Is there a gap in a qubit chain with the move 0011 ↔ 0110?

Each site of an infinite chain has the states |0⟩, |1⟩, and H = Σhᵢ, where hᵢ acts on 4 consecutive sites as 3P₁ + (1/2)P₂, with orthogonal projectors on
P₁: 2|0011⟩ − 3|0110⟩
P₂: the span of |0100⟩, |0111⟩, |1110⟩
Bound Δ, the infimum of the positive spectrum over all finite defects and domain walls between zero-energy states.

All bounds are rounded outwards (lower ones down, upper ones up). The percentage width comes from the printed bounds, as does the percentage after “at least”, which is rounded down.

The moves conserve the count N(1). Up to period 3, the repeating patterns on which no term acts are 0, 1 and 01.

Upper bounds. H maps a finite defect in such patterns only to other shapes and positions of it, and any positive level among these is at least Δ (z is the Bloch phase per step, tried at ±1). A search of hundreds of defects for low levels gave these examples:
- …111 00 111… and …111 0110 111… form a closed class, which stays in place. On it 13H = [[25,−18], [−18,40]]. Here the lowest level is 1.
- …111 000… cannot move. On it H = 1/2.
- …000 11 000… only hops, in steps of 1. On it 13H = 39 − 18z − 18z⁻¹. At z = 1 this is 3/13.

On 5 sites, h₁+h₂ splits the strings on which it acts into connected classes:
00011 00110 01100: [[12,−18,0], [−18,39,−18], [0,−18,27]]/13, eigenvalues 0, 21/13, 57/13
00100 (and 8 more with this spectrum): 1/2
00111 01101: [[37,−36], [−36,54]]/26, characteristic polynomial 26x² − 91x + 27, eigenvalues (91 − √5473)/52, (91 + √5473)/52
01110: 1
10011 10110: [[12,−18], [−18,27]]/13, eigenvalues 0, 3

On 7 sites, h₁+h₂+h₃+h₄ has these lowest classes:
0000100 (and 39 more with this spectrum): 1/2
0000111 0001101 0011001 0110001: [[37,−36,0,0], [−36,78,−36,0], [0,−36,78,−36], [0,0,−36,54]]/26, eigenvalues 0.247, 1.18, 3.09, 4.98
0001110 0011010 0110010: [[25,−18,0], [−18,39,−18], [0,−18,27]]/13, characteristic polynomial 169x³ − 1183x² + 2055x − 729, eigenvalues 0.477, 2.00, 4.52
0001111 0011011 0011110 0110011 0110110: [[37,−36,0,0,0], [−36,78,0,−36,0], [0,0,50,0,−36], [0,−36,0,78,−36], [0,0,−36,−36,108]]/26, eigenvalues 0.308, 1.08, 2.20, 4.21, …
0010011 0010110 (and 3 more with this spectrum): [[37,−36], [−36,54]]/26, characteristic polynomial 26x² − 91x + 27, eigenvalues (91 − √5473)/52, (91 + √5473)/52
0011111 0110111 (and 1 more with this spectrum): [[37,−36], [−36,67]]/26, eigenvalues 1/2, 7/2
0100011 0100110 0101100: [[37,−36,0], [−36,91,−36], [0,−36,54]]/26, characteristic polynomial 676x³ − 4732x² + 7687x − 2457, eigenvalues 0.423, 1.80, 4.78
1000111 1001101 1011001: [[37,−36,0], [−36,78,−36], [0,−36,54]]/26, characteristic polynomial 338x³ − 2197x² + 3252x − 729, eigenvalues 0.272, 1.78, 4.44

A short certificate, checked exactly, is M = 0.3{h₁,h₂} + 0.38{h₂,h₃} + 0.1{h₃,h₄} + 0.22{h₄,h₅} + 0.49{h₁,h₃} + 0.27{h₂,h₄} + 0.24{h₃,h₅} + 0.59{h₁,h₄} + 0.41{h₂,h₅} + {h₁,h₅} + ΣᵢΣ_P aᵢ(P) g(P) Pᵢ ≥ 0, where h = Σg(P) P:
projector | g | a₁, a₂, a₃, a₄, a₅ | g − Σa
P₁ | 3 | 0.55, 0.93, 0.6, 0.5, 0.27 | 0.15
P₂ | 1/2 | 0.03, 0.04, 0.11, 0.11, 0.06 | 0.15
The anticommutators have total weight 1 at each distance up to 4, as in H², and farther terms commute and have products ≥ 0. So the translates of M add up to at most H² − 0.15H, and Δ ≥ 0.15.

Lower bounds. Let εₘ be the least nonzero level of m consecutive terms with open ends. Terms more than 3 apart commute, so their products are ≥ 0, and ‖h‖ ≤ 3. Squaring the block and adding its translates, as Knabe did, then gives Δ ≥ (mεₘ − 3² × 3)/(m − 3), which no length below makes positive. More flexibly, a semidefinite program makes Σᵢⱼhᵢhⱼ/(m − |i − j|) − γΣhᵢ/m + Y⊗1 − 1⊗Y ≥ 0 on the block, where Y acts on the excited states of m − 1 terms, within each class of strings that they connect. Over all translates Y cancels and only distant products are missing, so H² ≥ γH and Δ ≥ γ.
m | largest matrix | εₘ ≥ | in the class of | unknowns in Y | γ | seconds
4 | 5 | 0.2466 | 0000111 | 54 | 0.230769 | 0.2
5 | 9 | 0.2327 | 00000111 | – | not run | 0.03
6 | 14 | 0.2244 | 000000111 | – | not run | 0.06
7 | 20 | 0.2192 | 0000000111 | – | not run | 0.1
8 | 28 | 0.2158 | 00000000111 | – | not run | 0.2
9 | 48 | 0.2134 | 000000000111 | – | not run | 0.4

What mattered at m = 4. Each version of that inequality is limited by a worst block state (uncertified), whose products at distance 0, 1, … add up to about the best γ, in units of its energy. With Y = 0 it has 12, 11, 52, 25% of its energy on successive terms, whereas Y forces equal shares.
version | % of its energy in the leading parts of h | products by distance | γ
Y = 0 | P₂: 63, P₁: 37 | 1.426, −0.009, 0.107, −2.698 | none
full | P₁: 100 | 3.000, −2.769, ≈0, ≈0 | 0.230769

So 0.230769 ≤ Δ ≤ 3/13, a width of under 0.001% of the upper bound. The level ε₉ ≤ 0.2135, with <1, 1, 1, 2, 4, 6, 8, 12, 66% of its energy on successive terms, lies at least 7.4% below Δ: the ends put it inside the bulk gap.